Testing twelve moments of four fermion modes

The c are fermion operators, and n = c†c. Does any state have these means?
  (a) ⟨n₂⟩ = 0.6, ⟨n₃⟩ = 0.5, ⟨n₄⟩ = 0.5, ⟨n₂n₃⟩ = 0.2, ⟨n₂n₄⟩ = 0.1, ⟨n₃n₄⟩ = 0.4, ⟨c†₂c₃⟩ = −0.2, ⟨n₂c†₃c₄⟩ = 0.1, ⟨n₃c†₁c₄⟩ = −0.2, ⟨n₃c†₂c₄⟩ = 0.2, ⟨n₄c†₂c₃⟩ = −0.1, ⟨c†₁c†₂c₄c₃⟩ = 0.5
  (b) ⟨n₂⟩ = 0.8, ⟨n₃⟩ = 0.8, ⟨n₄⟩ = 0.36, ⟨n₂n₃⟩ = 0.64, ⟨n₂n₄⟩ = 0.16, ⟨n₃n₄⟩ = 0.16, ⟨c†₂c₃⟩ = 0.16, ⟨n₂c†₃c₄⟩ = −0.32, ⟨n₃c†₁c₄⟩ = 0, ⟨n₃c†₂c₄⟩ = 0.32, ⟨n₄c†₂c₃⟩ = 0.06, ⟨c†₁c†₂c₄c₃⟩ = 0
  (c) ⟨n₂⟩ = 0.3, ⟨n₃⟩ = 0.4, ⟨n₄⟩ = 0.5, ⟨n₂n₃⟩ = 0, ⟨n₂n₄⟩ = 0.3, ⟨n₃n₄⟩ = 0.1, ⟨c†₂c₃⟩ = 0, ⟨n₂c†₃c₄⟩ = 0.3, ⟨n₃c†₁c₄⟩ = 0.1, ⟨n₃c†₂c₄⟩ = 0.1, ⟨n₄c†₂c₃⟩ = −0.2, ⟨c†₁c†₂c₄c₃⟩ = 0
  (d) ⟨n₂⟩ = 0.55, ⟨n₃⟩ = 0.7, ⟨n₄⟩ = 0.45, ⟨n₂n₃⟩ = 0.45, ⟨n₂n₄⟩ = 0.05, ⟨n₃n₄⟩ = 0.2, ⟨c†₂c₃⟩ = 0.15, ⟨n₂c†₃c₄⟩ = −0.15, ⟨n₃c†₁c₄⟩ = −0.1, ⟨n₃c†₂c₄⟩ = 0.3, ⟨n₄c†₂c₃⟩ = 0.1, ⟨c†₁c†₂c₄c₃⟩ = 0.1

(a) For A = x₁·n₂c₃ + x₂·c†₂c₄c₃ + x₃·n₃c₄ + x₄·n₄c₁ with real x, every state has ⟨A†A + AA†⟩ = xᵀMx ≥ 0 (the T2 condition). Here Mᵢⱼ is the real part of ⟨Oᵢ†Oⱼ + OⱼOᵢ†⟩, for the operators O in A. The given means are real, so the adjoint of each operator has the same mean:
  M₁₁ = ⟨n₂⟩; M₁₂ = ⟨n₃c†₂c₄⟩; M₁₃ = −⟨n₂c†₃c₄⟩; M₁₄ = 0
  M₂₂ = ⟨n₂⟩ − ⟨n₂n₃⟩ − ⟨n₂n₄⟩ + ⟨n₃n₄⟩; M₂₃ = −⟨c†₂c₃⟩ + ⟨n₄c†₂c₃⟩; M₂₄ = −⟨c†₁c†₂c₄c₃⟩
  M₃₃ = ⟨n₃⟩; M₃₄ = −⟨n₃c†₁c₄⟩
  M₄₄ = ⟨n₄⟩
With the given numbers, M = [[0.6, 0.2, −0.1, 0], [0.2, 0.7, 0.1, −0.5], [−0.1, 0.1, 0.5, 0.2], [0, −0.5, 0.2, 0.5]]. No principal 2 × 2 minor is negative. Completing squares,
  10xᵀMx = (1/5)(−5x₂ + 2x₃ + 5x₄)² + (1/2)(2x₁ + 2x₂ + 3x₃)² + 4(x₁ − x₃)² − (43/10)x₃².

The squared forms are independent, so a negative coefficient makes xᵀMx negative for some x, and no state has these means. For example, A = n₂c₃ + n₃c₄ − 2n₄c₁ − 2c†₂c₄c₃ demands 5⟨n₂⟩ + ⟨n₃⟩ + 4⟨n₄⟩ + 4⟨c†₂c₃⟩ − 4⟨n₂n₃⟩ − 4⟨n₂n₄⟩ + 4⟨n₃n₄⟩ − 2⟨n₂c†₃c₄⟩ + 4⟨n₃c†₁c₄⟩ − 4⟨n₃c†₂c₄⟩ − 4⟨n₄c†₂c₃⟩ − 8⟨c†₁c†₂c₄c₃⟩ ≥ 0, but 5·0.6 + 0.5 + 4·0.5 + 4·(−0.2) − 4·0.2 − 4·0.1 + 4·0.4 − 2·0.1 + 4·(−0.2) − 4·0.2 − 4·(−0.1) − 8·0.5 = −0.3.

(b) With the given numbers, M = [[0.8, 0.32, 0.32, 0], [0.32, 0.16, −0.1, 0], [0.32, −0.1, 0.8, 0], [0, 0, 0, 0.36]]. Completing squares,
  50xᵀMx = 18x₄² + (8/5)(5x₁ + 2x₂ + 2x₃)² + (1/40)(8x₂ − 57x₃)² − (381/8)x₃².

No state has these means: A = n₂c₃ − n₃c₄ − 2c†₂c₄c₃ demands 5⟨n₂⟩ + ⟨n₃⟩ − 4⟨c†₂c₃⟩ − 4⟨n₂n₃⟩ − 4⟨n₂n₄⟩ + 4⟨n₃n₄⟩ + 2⟨n₂c†₃c₄⟩ − 4⟨n₃c†₂c₄⟩ + 4⟨n₄c†₂c₃⟩ ≥ 0, but 5·0.8 + 0.8 − 4·0.16 − 4·0.64 − 4·0.16 + 4·0.16 + 2·(−0.32) − 4·0.32 + 4·0.06 = −0.08.

(c) With the given numbers, M = [[0.3, 0.1, −0.3, 0], [0.1, 0.1, −0.2, 0], [−0.3, −0.2, 0.4, −0.1], [0, 0, −0.1, 0.5]]. Completing squares,
  10xᵀMx = (1/5)(−x₃ + 5x₄)² + (x₁ + x₂ − 2x₃)² + (1/2)(2x₁ − x₃)² − (7/10)x₃².

No state has these means: A = n₂c₃ + 2n₃c₄ + 2c†₂c₄c₃ demands 5⟨n₂⟩ + 4⟨n₃⟩ − 8⟨c†₂c₃⟩ − 4⟨n₂n₃⟩ − 4⟨n₂n₄⟩ + 4⟨n₃n₄⟩ − 4⟨n₂c†₃c₄⟩ + 4⟨n₃c†₂c₄⟩ + 8⟨n₄c†₂c₃⟩ ≥ 0, but 5·0.3 + 4·0.4 − 4·0.3 + 4·0.1 − 4·0.3 + 4·0.1 + 8·(−0.2) = −0.1.

(d) With the given numbers, M = [[0.55, 0.3, 0.15, 0], [0.3, 0.25, −0.05, −0.1], [0.15, −0.05, 0.7, 0.1], [0, −0.1, 0.1, 0.45]]. Completing squares,
  20xᵀMx = (1/9)(−2x₂ + 2x₃ + 9x₄)² + (1/11)(11x₁ + 6x₂ + 3x₃)² + (1/12573)(127x₂ − 217x₃)² + (1142/127)x₃².

No square has a negative coefficient, which proves nothing by itself. But the means are those of −|1100⟩ − |1010⟩ + 2|1001⟩ + 3|0110⟩ − |0101⟩ − 2|0011⟩ (created in the order of the modes), of squared norm 20.